Completing the square for an oscillator with a non-polynomial term in three dimensions

(a) A particle in three dimensions has H = −∇² + V with V = 9r² + 4/(1 + r²)² (ħ²/2m = 1). E₀ is its lowest energy with angular momentum ℓ = 1. Bound E₀ from below by factorizing H, and from above by a trial state.
(b) As in (a), with V = 9r² + 6/(1 + r²)².

Bounds are rounded outwards (lower ones down, upper ones up). Gaps, and the percentages by which bounds miss, come from the rounded numbers as printed.

(a) Writing ψ = rYf(r), with Y a spherical harmonic, makes f a radial function in 5 dimensions, with ∇²f = f″ + 4f′/r and weight r⁴. Put y = 1/(1 + r²) ∈ (0, 1], so that y′ = −2ry², r² = 1/y − 1 and V = 9/y − 9 + 4y².

For real W(r), integrating ‖f′ + Wf‖² by parts gives H = A†A + U, with A = d/dr + W and U = V + div W − W², where div W = W′ + 4W/r. As A†A ≥ 0, E₀ ≥ inf U, and a number lies under U if the difference can be written with no negative term.

With W = ar, U = (9 − a²)/y + a² + 5a − 9 + 4y², and inf U is largest near a = 2.80. For W = 11r/4,
  div W = 55/4 and W² = 121/(16y) − 121/16
  U = 23/(16y) + 197/16 + 4y²
  y(U − 129/8) = 23/16 − 61y/16 + 4y³ = (y − 7/12)²(107/48 + 4y) + (39/16)(y − 19/36)² ≥ 0
so E₀ ≥ 129/8 = 16.125.

With W = r(a + by²), U = (9 − a²)/y + a² + 5a − 9 − 2aby + (2ab + b + 4)y² + (4b − b²)y³ + b²y⁴, and inf U is largest near a = 2.91 and b = −0.431. For W = r(29/10 − 17y²/40),
  div W = 29/2 − 17y²/40 − 17y³/10 and W² = 841/(100y) − 841/100 − 493y/200 + 493y²/200 + 289y³/1600 − 289y⁴/1600
  U = 59/(100y) + 1391/100 + 493y/200 + 111y²/100 − 3009y³/1600 + 289y⁴/1600
  y(U − 131/8) = 59/100 − 493y/200 + 493y²/200 + 111y³/100 − 3009y⁴/1600 + 289y⁵/1600 = (1 − y)[(y − 1/2)²[y(2431/1600 − 289y/1600) + 3059/39680] + (103041/49600)(y − 673/1284)²] ≥ 0
so E₀ ≥ 131/8 = 16.375.

Upper bound. The mean energy of any trial state is at least E₀. The state f = y^a has ⟨yⁿ⁺¹⟩/⟨yⁿ⟩ = (4a + 2n − 5)/(2(2a + n)), and kinetic energy 5a(4a − 5)/(2(2a + 1)). So ⟨H⟩ = 5a(4a − 5)/(2(2a + 1)) + 18(2a − 1)/(4a − 7) − 9 + (4a − 5)(4a − 3)/(2a(2a + 1)), which has a minimum near a = 3.22, and a = 3 gives E₀ ≤ 15/2 + 18 − 9 + 3/2 = 18.

A more flexible state does better. Take f = (1 − 3y/4)φ with φ = y^(15/4), so that f′/φ = r(57y²/8 − 15y/2). Averaging over the normalized φ², ⟨yⁿ⁺¹⟩/⟨yⁿ⟩ = 2(n + 5)/(2n + 15), so ⟨1/y⟩ = 13/8, ⟨y⟩ = 2/3, ⟨y²⟩ = 8/17, ⟨y³⟩ = 112/323 and ⟨y⁴⟩ = 256/969. Then
  norm = ⟨1 − 3y/2 + 9y²/16⟩ = 1 − 1 + 9/34 = 9/34
  kinetic = ⟨225y/4 − 1305y²/8 + 10089y³/64 − 3249y⁴/64⟩ = 75/2 − 1305/17 + 3717/68 − 228/17 = 135/68
  potential = ⟨9/y − 45/2 + 297y/16 − 17y²/16 − 6y³ + 9y⁴/4⟩ = 117/8 − 45/2 + 99/8 − 1/2 − 672/323 + 192/323 = 812/323
and E₀ ≤ (135/68 + 812/323)/(9/34) = 5813/342 < 16.998.

So 16.375 ≤ E₀ ≤ 16.998, a gap of 5.0% of the height above the bottom of the well (12.4). Numerically (uncertified) E₀ ≈ 16.4222. On the same scale the lower bounds 16.125 and 16.375 miss it by 2.4% and 0.38%, and the upper bounds 18.000 and 16.998 by 13% and 4.6%. In the numerical state, and for the last W, ⟨A†A⟩ makes up 1% of E₀ − 131/8 and ⟨U − 131/8⟩ the other 99%.

(b) Put y = 1/(1 + r²) ∈ (0, 1], so that y′ = −2ry², r² = 1/y − 1 and V = 9/y − 9 + 6y².

With W = ar, U = (9 − a²)/y + a² + 5a − 9 + 6y², and inf U is largest near a = 2.70. For W = 8r/3,
  div W = 40/3 and W² = 64/(9y) − 64/9
  U = 17/(9y) + 103/9 + 6y²
  y(U − 50/3) = 17/9 − 47y/9 + 6y³ = 6y(y − 1/2)² + 6(y − 121/216)² + 47/7776 ≥ 0
so E₀ ≥ 50/3 > 16.66.

With W = r(a + by²), U = (9 − a²)/y + a² + 5a − 9 − 2aby + (2ab + b + 6)y² + (4b − b²)y³ + b²y⁴, and inf U is largest near a = 2.86 and b = −0.657. For W = r(143/50 − 16y²/25),
  div W = 143/10 − 16y²/25 − 64y³/25 and W² = 20449/(2500y) − 20449/2500 − 2288y/625 + 2288y²/625 + 256y³/625 − 256y⁴/625
  U = 2051/(2500y) + 33699/2500 + 2288y/625 + 1062y²/625 − 1856y³/625 + 256y⁴/625
  y(U − 851/50) = 2051/2500 − 8851y/2500 + 2288y²/625 + 1062y³/625 − 1856y⁴/625 + 256y⁵/625 = (y − 1/2)²[(1 − y)[y(1344/625 − 256y/625) + 1946/625] + 759/5000] + (361/5000)(y − 9/38)² ≥ 0
so E₀ ≥ 851/50 = 17.02.

Upper bound. The state f = y^a has ⟨yⁿ⁺¹⟩/⟨yⁿ⟩ = (4a + 2n − 5)/(2(2a + n)), and kinetic energy 5a(4a − 5)/(2(2a + 1)). So ⟨H⟩ = 5a(4a − 5)/(2(2a + 1)) + 18(2a − 1)/(4a − 7) − 9 + 3(4a − 5)(4a − 3)/(4a(2a + 1)), which has a minimum near a = 3.18, and a = 3 gives E₀ ≤ 15/2 + 18 − 9 + 9/4 = 75/4 = 18.75.

A more flexible state does better. Take f = (1 − y)φ with φ = y⁴, so that f′/φ = r(10y² − 8y). Averaging over the normalized φ², ⟨yⁿ⁺¹⟩/⟨yⁿ⟩ = (2n + 11)/(2(n + 8)), so ⟨1/y⟩ = 14/9, ⟨y⟩ = 11/16, ⟨y²⟩ = 143/288, ⟨y³⟩ = 143/384 and ⟨y⁴⟩ = 221/768. Then
  norm = ⟨1 − 2y + y²⟩ = 1 − 11/8 + 143/288 = 35/288
  kinetic = ⟨64y − 224y² + 260y³ − 100y⁴⟩ = 44 − 1001/9 + 9295/96 − 5525/192 = 475/576
  potential = ⟨9/y − 27 + 27y − 3y² − 12y³ + 6y⁴⟩ = 14 − 27 + 297/16 − 143/96 − 143/32 + 221/128 = 511/384
and E₀ ≤ (475/576 + 511/384)/(35/288) = 2483/140 < 17.74.

So 17.02 ≤ E₀ ≤ 17.74, a gap of 6.4% of the height above the bottom of the well (11.2). Numerically (uncertified) E₀ ≈ 17.106. On the same scale the lower bounds 16.66 and 17.02 miss it by 4.0% and 0.77%, and the upper bounds 18.75 and 17.74 by 15% and 5.7%. In the numerical state, and for the last W, ⟨A†A⟩ makes up 1% of E₀ − 851/50 and ⟨U − 851/50⟩ the other 99%.